Order of two Bloch levels at Y in an orthorhombic lattice with space group Pma2

A particle in the infinite continuum has H = −∇² + V, with

V = −0.4 C₁ + 0.4 C₂ − 0.4 C₃ − 0.3 C₄
C₁ = sin z
C₂ = sin x sin y
C₃ = cos y cos z
C₄ = cos y sin z

The coordinates are the phases bᵢ·r of the cell's reciprocal basis, so ∇² = ∂x² + 0.75∂y² + 1.25∂z², with energies in units of ħ²b₁²/2m. Reciprocal vectors G = (h, j, l) have integer entries, and |G|² = h² + 0.75j² + 1.25l².

At Bloch vector k = (0, 1/2, 0), sector A is even under (x, y, z) → (−x + π, y, z), and odd under (x + π, −y, z). Sector B is even under (−x + π, y, z) and (x + π, −y, z). Bound their lowest levels, E_A and E_B, and Δ = E_B − E_A.

Bounds are rounded outwards (lower ones down, upper ones up). Percentages, and bounds on Δ for this V, come from the printed numbers.

Term by term V ≥ −(0.4×1 + 0.4×1 + 0.4×1 + 0.3×1) = −1.5, and subdividing the cell proves V ≥ v = −0.958.

Sector A has symmetrized waves of kinetic energy 0.1875, 1.1875, 1.4375, …, of which 14 are needed.

function | kinetic energy t | mean square
f₁ = sin(y/2) | 0.1875 | 1/2
f₂ = sin x cos(y/2) | 1.1875 | 1/4
f₃ = sin(y/2) sin z | 1.4375 | 1/4
f₄ = sin(y/2) cos z | 1.4375 | 1/4
f₅ = sin(3y/2) | 1.6875 | 1/2
f₆ = sin x cos(y/2) sin z | 2.4375 | 1/8
f₇ = sin x cos(3y/2) | 2.6875 | 1/4
f₈ = sin(3y/2) sin z | 2.9375 | 1/4
f₉ = sin(3y/2) cos z | 2.9375 | 1/4
f₁₀ = sin x cos(3y/2) sin z | 3.9375 | 1/8
f₁₁ = sin(y/2) sin 2z | 5.1875 | 1/4
f₁₂ = sin(y/2) cos 2z | 5.1875 | 1/4
f₁₃ = sin(3y/2) sin 2z | 6.6875 | 1/4
f₁₄ = sin(3y/2) cos 2z | 6.6875 | 1/4

C₁f₁ = f₃
C₂f₁ = (1/2) f₂ − (1/2) f₇
C₃f₁ = −(1/2) f₄ + (1/2) f₉
C₄f₁ = −(1/2) f₃ + (1/2) f₈
Vf₁ = 0.2 f₂ − 0.25 f₃ + 0.2 f₄ − 0.2 f₇ − 0.15 f₈ − 0.2 f₉
C₁f₃ = (1/2) f₁ − (1/2) f₁₂
C₂f₃ = (1/2) f₆ − (1/2) f₁₀
C₃f₃ = −(1/4) f₁₁ + (1/4) f₁₃
C₄f₃ = −(1/4) f₁ + (1/4) f₅ + (1/4) f₁₂ − (1/4) f₁₄
Vf₃ = −0.125 f₁ − 0.075 f₅ + 0.2 f₆ − 0.2 f₁₀ + 0.1 f₁₁ + 0.125 f₁₂ − 0.1 f₁₃ + 0.075 f₁₄

So f₁ has energy θ = 0.1875, and squared couplings (after normalization) w₂ = 0.2²/2 = 0.02, w₃ = 0.25²/2 = 0.03125, w₄ = 0.2²/2 = 0.02, w₇ = 0.2²/2 = 0.02, w₈ = 0.15²/2 = 0.01125 and w₉ = 0.2²/2 = 0.02. Orthogonal to f₁ and f₃, H ≥ t + v ≥ 1.1875 − 0.958 = 0.2295. So E = 0.005 is a lower bound if the Schur complement of H − E on f₁ and f₃ is nonnegative. Each other function lowers that by at most the product of its couplings over t + v − E, which leaves 1/2 × [[a, b], [b, c]], with
a = 0.1825 − 0.02/0.2245 − 0.02/0.4745 − 0.02/1.7245 − 0.03125/1.9745 ≥ 0.0238
c = 0.71625 − 0.005625/0.7245 − 0.01/1.4745 − 0.01/2.9745 − 0.0128125/4.2245 − 0.0078125/5.7245 ≥ 0.6939
b = −0.125
As a > 0 and ac ≥ b², E_A ≥ 0.005. From above, f₁ + u f₃ has energy (0.1875 − 0.25 u + 0.71875 u²)/(1 + 0.5 u²), and u = 0.2 gives E_A ≤ 0.163.

Sector B starts at t = 0.1875, 1.1875, 1.4375, …, of which 14 are needed.

function | t | mean square
g₁ = cos(y/2) | 0.1875 | 1/2
g₂ = sin x sin(y/2) | 1.1875 | 1/4
g₃ = cos(y/2) cos z | 1.4375 | 1/4
g₄ = cos(y/2) sin z | 1.4375 | 1/4
g₅ = cos(3y/2) | 1.6875 | 1/2
g₆ = sin x sin(y/2) sin z | 2.4375 | 1/8
g₇ = sin x sin(3y/2) | 2.6875 | 1/4
g₈ = cos(3y/2) cos z | 2.9375 | 1/4
g₉ = cos(3y/2) sin z | 2.9375 | 1/4
g₁₀ = sin x sin(3y/2) sin z | 3.9375 | 1/8
g₁₁ = cos(y/2) cos 2z | 5.1875 | 1/4
g₁₂ = cos(y/2) sin 2z | 5.1875 | 1/4
g₁₃ = cos(3y/2) cos 2z | 6.6875 | 1/4
g₁₄ = cos(3y/2) sin 2z | 6.6875 | 1/4

C₁g₁ = g₄
C₂g₁ = (1/2) g₂ + (1/2) g₇
C₃g₁ = (1/2) g₃ + (1/2) g₈
C₄g₁ = (1/2) g₄ + (1/2) g₉
Vg₁ = 0.2 g₂ − 0.2 g₃ − 0.55 g₄ + 0.2 g₇ − 0.2 g₈ − 0.15 g₉
C₁g₄ = (1/2) g₁ − (1/2) g₁₁
C₂g₄ = (1/2) g₆ + (1/2) g₁₀
C₃g₄ = (1/4) g₁₂ + (1/4) g₁₄
C₄g₄ = (1/4) g₁ + (1/4) g₅ − (1/4) g₁₁ − (1/4) g₁₃
Vg₄ = −0.275 g₁ − 0.075 g₅ + 0.2 g₆ + 0.2 g₁₀ + 0.275 g₁₁ − 0.1 g₁₂ + 0.075 g₁₃ − 0.1 g₁₄

Here θ = 0.1875, and w₂ = 0.2²/2 = 0.02, w₃ = 0.2²/2 = 0.02, w₄ = 0.55²/2 = 0.15125, w₇ = 0.2²/2 = 0.02, w₈ = 0.2²/2 = 0.02 and w₉ = 0.15²/2 = 0.01125. Keeping g₁ and g₄, with E = −0.054 below 1.1875 − 0.958:
a = 0.2415 − 0.02/0.2835 − 0.02/0.5335 − 0.02/1.7835 − 0.03125/2.0335 ≥ 0.1068
c = 0.74575 − 0.005625/0.7835 − 0.01/1.5335 − 0.01/3.0335 − 0.0428125/4.2835 − 0.0078125/5.7835 ≥ 0.7174
b = −0.275
As a > 0 and ac ≥ b², E_B ≥ −0.054. From above, g₁ + u g₄ has energy (0.1875 − 0.55 u + 0.71875 u²)/(1 + 0.5 u²), and u = 0.4 gives E_B ≤ 0.077.

So far −0.217 ≤ Δ ≤ 0.072, which leaves the order open. Now let P project on a sector's n functions of least kinetic energy, listed above or not. Ritz's upper bound ignores the rest. Schur's lower bound keeps the couplings to them, but lowers V to −0.958 among them. Aronszajn's lowers W = V + 0.958 ≥ 0 to WP(PWP)⁻¹PW, and also bounds the second level, which Temple's inequality needs.

sector | n | Ritz (upper) | Schur | Aronszajn | Temple | (upper − best lower)/splitting | time
A | 1 | 0.19 | −0.03 | 0.00 | −1.11 | 229% | 5 ms
A | 4 | 0.130 | 0.096 | 0.098 | 0.029 | 39% | 5 ms
A | 10 | 0.1088 | 0.1076 | 0.1076 | 0.1042 | 1.4% | 5 ms
A | 22 | 0.10812 | 0.10783 | 0.10784 | 0.10636 | 0.34% | 6 ms
A | 51 | 0.10787592 | 0.10787567 | 0.10787567 | 0.10787251 | 0.00030% | 11 ms
B | 1 | 0.19 | −0.16 | −0.09 | −3.52 | 337% | 4 ms
B | 4 | 0.047 | 0.015 | 0.017 | −0.049 | 36% | 5 ms
B | 10 | 0.0281 | 0.0239 | 0.0242 | 0.0134 | 4.7% | 4 ms
B | 22 | 0.02521 | 0.02472 | 0.02473 | 0.02260 | 0.58% | 5 ms
B | 51 | 0.0247945 | 0.0247904 | 0.0247904 | 0.0247530 | 0.0049% | 10 ms
B | 113 | 0.02479075 | 0.02479074 | 0.02479074 | 0.02479071 | 1.2×10⁻⁵% | 27 ms

Hence −0.08308518 ≤ Δ ≤ −0.08308492, and B is lower. Among all the levels at this k (uncertified), E_A is band 2 and E_B is band 1.

First-order perturbation theory gives Δ = 0, missing the splitting. Second order gives 0.1875 − 0.02/1 − 0.05125/1.25 − 0.02/2.5 − 0.03125/2.75 ≈ 0.10714 for A, which is provably too low, by about 0.89% of |Δ|. For B it gives 0.1875 − 0.02/1 − 0.17125/1.25 − 0.02/2.5 − 0.03125/2.75 ≈ 0.01114, which is provably too low, by about 16% of |Δ|.

By Hellmann–Feynman, ⟨C⟩ is a level's slope in that term's amplitude. Every term has mean 0 in f₁ and g₁. The means in the converged states are uncertified, and the last column is proved.

term | mean in state A | in state B | Δ without the term
C₁ | 0.19 | 0.37 | [−0.000001, 0.000001]
C₂ | −0.14 | −0.12 | [−0.0873, −0.0872]
C₃ | 0.10 | 0.10 | [−0.0836, −0.0835]
C₄ | −0.06 | 0.21 | [−0.000001, 0.000001]